Moment hierarchy for the mixed-spin (3/2, 2) Heisenberg model on a bond-depleted square lattice, J = (1, 1)

Spins 3/2 (A sites) and 2 (B sites) sit on an infinite square lattice with 1/4 of its bonds removed. Its 2D cell has eight sites (A1 to A4, B1 to B4), and A3(1,0) is A3 shifted by (1,0) cells. Each cell's twelve bonds form two symmetry classes:
class 1, J₁ = 1: A1–B1, A1–B4, A2–B2, A2–B3, A3–B2, A3–B3, A4–B1, A4–B4 (making squares)
class 2, J₂ = 1: A1–A2, A1–A3(1,0), A2–A4(0,1), A3–A4(−1,1) (making squares)
H = Σ J Sᵢ·Sⱼ counts each bond once, with ħ = 1. Bound the ground-state energy per site, e.

Bounds and proved ranges are rounded outwards (lower ends down, upper ends up). Gaps and percentages come from the printed numbers.

Let c₁, c₂ be the means of ⟨S·S⟩ over each class. Then e = c₁ + 0.5 c₂. Squares give a first bound. Their four-spin terms cancel by S×S = iS, and an unbonded pair is given its extreme S·S.
Let S be A1's spin, and L₁ the sum over B1, B4 and L₂ the sum over A2, A3(1,0). For U = −6.3 S − 1.5 L₁ − 0.7 L₂ + iS×(L₁ + 0.5 L₂) and V = 9.5 + S·(L₁ + 0.5 L₂),
  0 ≤ U†·U + V² = 239.0875 + 46.5 S·L₁ + 23.67 S·L₂ + 6L₁² + 5.85 L₁·L₂ + 1.4275 L₂².
On average S·L₁ = 2c₁, S·L₂ = 2c₂, L₁² ≤ 20, L₁·L₂ ≤ 12 and L₂² ≤ 12, so 93c₁ + 47.34 c₂ ≥ −446.4175.
Multiplying by 0.01056 gives e ≥ −4.71417 + R, with the remainder R = 0.01792 c₁ + 0.00009 c₂ (rounded away from zero). Since c₁ ≥ −9/2 and c₂ ≥ −15/4, R ≥ −0.08098. So e ≥ −4.7952.

Any state bounds e from above. These repeat a unit along the given cell vectors, perhaps with commuting or disjoint gates on top, so that interval arithmetic can evaluate them on the infinite lattice.
optimized unit | repeated by | e ≤
eight unentangled spins | (1,0) (0,1) | −4.125 + 10⁻⁶
eight spins with 12 commuting gates exp(−iθSᶻSᶻ), one a bond, in local axes | (1,0) (0,1) | −4.5243
two 4-site clusters | (1,0) (0,1) | −4.5008
two 4-site clusters joined by two 2-site gates | (1,0) (0,1) | −4.5513

The matrix ⟨P†Q⟩ over any list of operators is positive semidefinite in every state. A ground state averaged over symmetries keeps its energy, so entries can be equated under translations and 8 point operations, and many vanish or coincide by spin symmetries and time reversal. Optimizing over the remaining entries, or moments, is a semidefinite program, whose dual certificate is verified in interval arithmetic. Lists are centred on A1 and B1, with 1 included, and reach is the sum of an operator's sites' distances from the centre, in bonds. For example, with A1, B1, A2 as sites 0 to 2, the matrix's real part, summed over components, includes
P \ Q | S₀ | S₁ | S₂ | iS₀×S₁ | iS₀×S₂
S₀ | 15/4 | c₁ | c₂ | −c₁ | −c₂
S₁ | c₁ | 6 | ⟨S₁·S₂⟩ | c₁ | 0
S₂ | c₂ | ⟨S₁·S₂⟩ | 15/4 | 0 | c₂
iS₀×S₁ | −c₁ | c₁ | 0 | 45/2 − c₁ − ⟨(S₀·S₁)²⟩ | (15/4)⟨S₁·S₂⟩ − Re⟨(S₀·S₁)(S₀·S₂)⟩
iS₀×S₂ | −c₂ | 0 | c₂ | (15/4)⟨S₁·S₂⟩ − Re⟨(S₀·S₁)(S₀·S₂)⟩ | 225/16 − c₂ − ⟨(S₀·S₂)²⟩

rung | operators added (how many at each centre) | moments | e ≥ | relative gap to −4.5513 | uncertified c₁, c₂ | seconds
1 | Sᵢ to reach 1 (5+3) | 7 | −6.6185 | 45% | −4.74, −3.75 | <0.1
2 | Sᵢ to reach 5 (43+36) | 97 | −6.6185 | 45% | −4.74, −3.75 | <0.1
3 | Sᵢ·Sⱼ on bonds to reach 7 (32+32) | 200 | −6.6185 | 45% | −4.74, −3.75 | 0.1
4 | Sᵢ×Sⱼ on bonds to reach 7 (32+32) | 390 | −4.7264 | 3.8% | −3.56, −2.34 | 0.3
5 | rank-2 SᵢSⱼ on bonds to reach 7 (32+32) | 390 | −4.7256 | 3.8% | −3.56, −2.33 | 0.5
6 | products of spins two steps apart to reach 2 (36+18) | 764 | −4.6636 | 2.5% | −3.52, −2.28 | 1
7 | three-spin products to reach 3 (56+28) | 1388 | −4.6539 | 2.3% | −3.52, −2.27 | 2
8 | Sᵢ to reach 8 (97+94); Sᵢ·Sⱼ on bonds to reach 9 (52+44); Sᵢ×Sⱼ on bonds to reach 11 (76+72); rank-2 SᵢSⱼ on bonds to reach 9 (52+44); products of spins two steps apart to reach 6 (132+138); three-spin products to reach 5 (88+56) | 4398 | −4.6434 | 2.0% | −3.51, −2.27 | 43
Rank 2 is the symmetric traceless part of the tensor product, and pairs two steps apart get all three products. Three-spin products live on connected triples, as Sᵢ(Sⱼ·Sₖ) and Sᵢ·(Sⱼ×Sₖ). The levels of a bond require c₁ ≥ −4.5, but rungs 1, 2 and 3 have −4.74, −4.74 and −4.74. Rung 4 has −3.56.

Starting from rung 7's −4.6539, each group of operators is either dropped or extended by one shell, and the extensions' gains were used to choose rung 8:
operators | e ≥ if dropped | next reach (how many) | moments | e ≥ if extended
Sᵢ | −4.6918 | 6 (59+56) | 1607 | −4.6511
Sᵢ·Sⱼ on bonds | −4.6566 | 9 (52+44) | 1514 | −4.6539
Sᵢ×Sⱼ on bonds | −4.6992 | 9 (52+44) | 1640 | −4.6506
rank-2 SᵢSⱼ on bonds | −4.6539 | 9 (52+44) | 1766 | −4.6539
products of spins two steps apart | −4.6648 | 4 (84+66) | 1798 | −4.6524
three-spin products | −4.6636 | 4 (64+32) | 1493 | −4.6537
Dropping Sᵢ×Sⱼ on bonds costs most, 0.0453 or 44% of that rung's gap. Of the extensions that were run, that of Sᵢ×Sⱼ on bonds gains most, 0.0033 or 3.2% of that rung's gap.

Rung 8 raises the −4.7952 worked out above to −4.6434, with a separate certificate that isn't printed. So −4.6434 ≤ e ≤ −4.5513, which is 0.4263 to 0.5184 below the unentangled state's −4.125. Quantum Monte Carlo on 800 sites at temperature 1/20 gives an uncertified −4.6237 ± 0.0008, 21% of the way from the lower bound to the upper. Minimizing and maximizing a mean under rung 7 and e ≤ −4.5513 bounds it too.
symmetry-averaged mean | rung 8, uncertified | best trial state | proved range
c₁ | −3.510 | −3.513 | −3.681 to −3.246
c₂ | −2.267 | −2.077 | −2.610 to −1.742
S·S on A1–A4 (2 steps) | 2.151 | not run | ≥ 1.714
S·S on A1–B2 (2 steps) | 2.689 | not run | 2.144 to 2.952
S·S on A1–A3 (3 steps) | −1.853 | not run | −2.284 to −1.216
S·S on A1–B1(0,1) (3 steps) | −2.597 | not run | −3.159 to −1.631
S·S on A1–B3(0,−1) (4 steps) | 2.563 | not run | not run

At other values of J₂, rung 7 and a state with commuting gates, its repeating unit and angles chosen afresh for each row, give these bounds, beside the rung's uncertified means:
J₂ | e ≥ | e ≤ | relative gap | c₁ | c₂ | S·S on A1–A4
0.25 | −3.9032 | −3.7024 | 5.4% | −3.71 | −1.54 | 2.24
0.5 | −4.1223 | −3.9644 | 4.0% | −3.64 | −1.93 | 2.22
0.75 | −4.3775 | −4.2394 | 3.3% | −3.58 | −2.14 | 2.19
1.25 | −4.9444 | −4.8168 | 2.6% | −3.46 | −2.37 | 2.13
1.5 | −5.2450 | −5.1152 | 2.5% | −3.42 | −2.44 | 2.10
2 | −5.8672 | −5.7254 | 2.5% | −3.33 | −2.53 | 2.04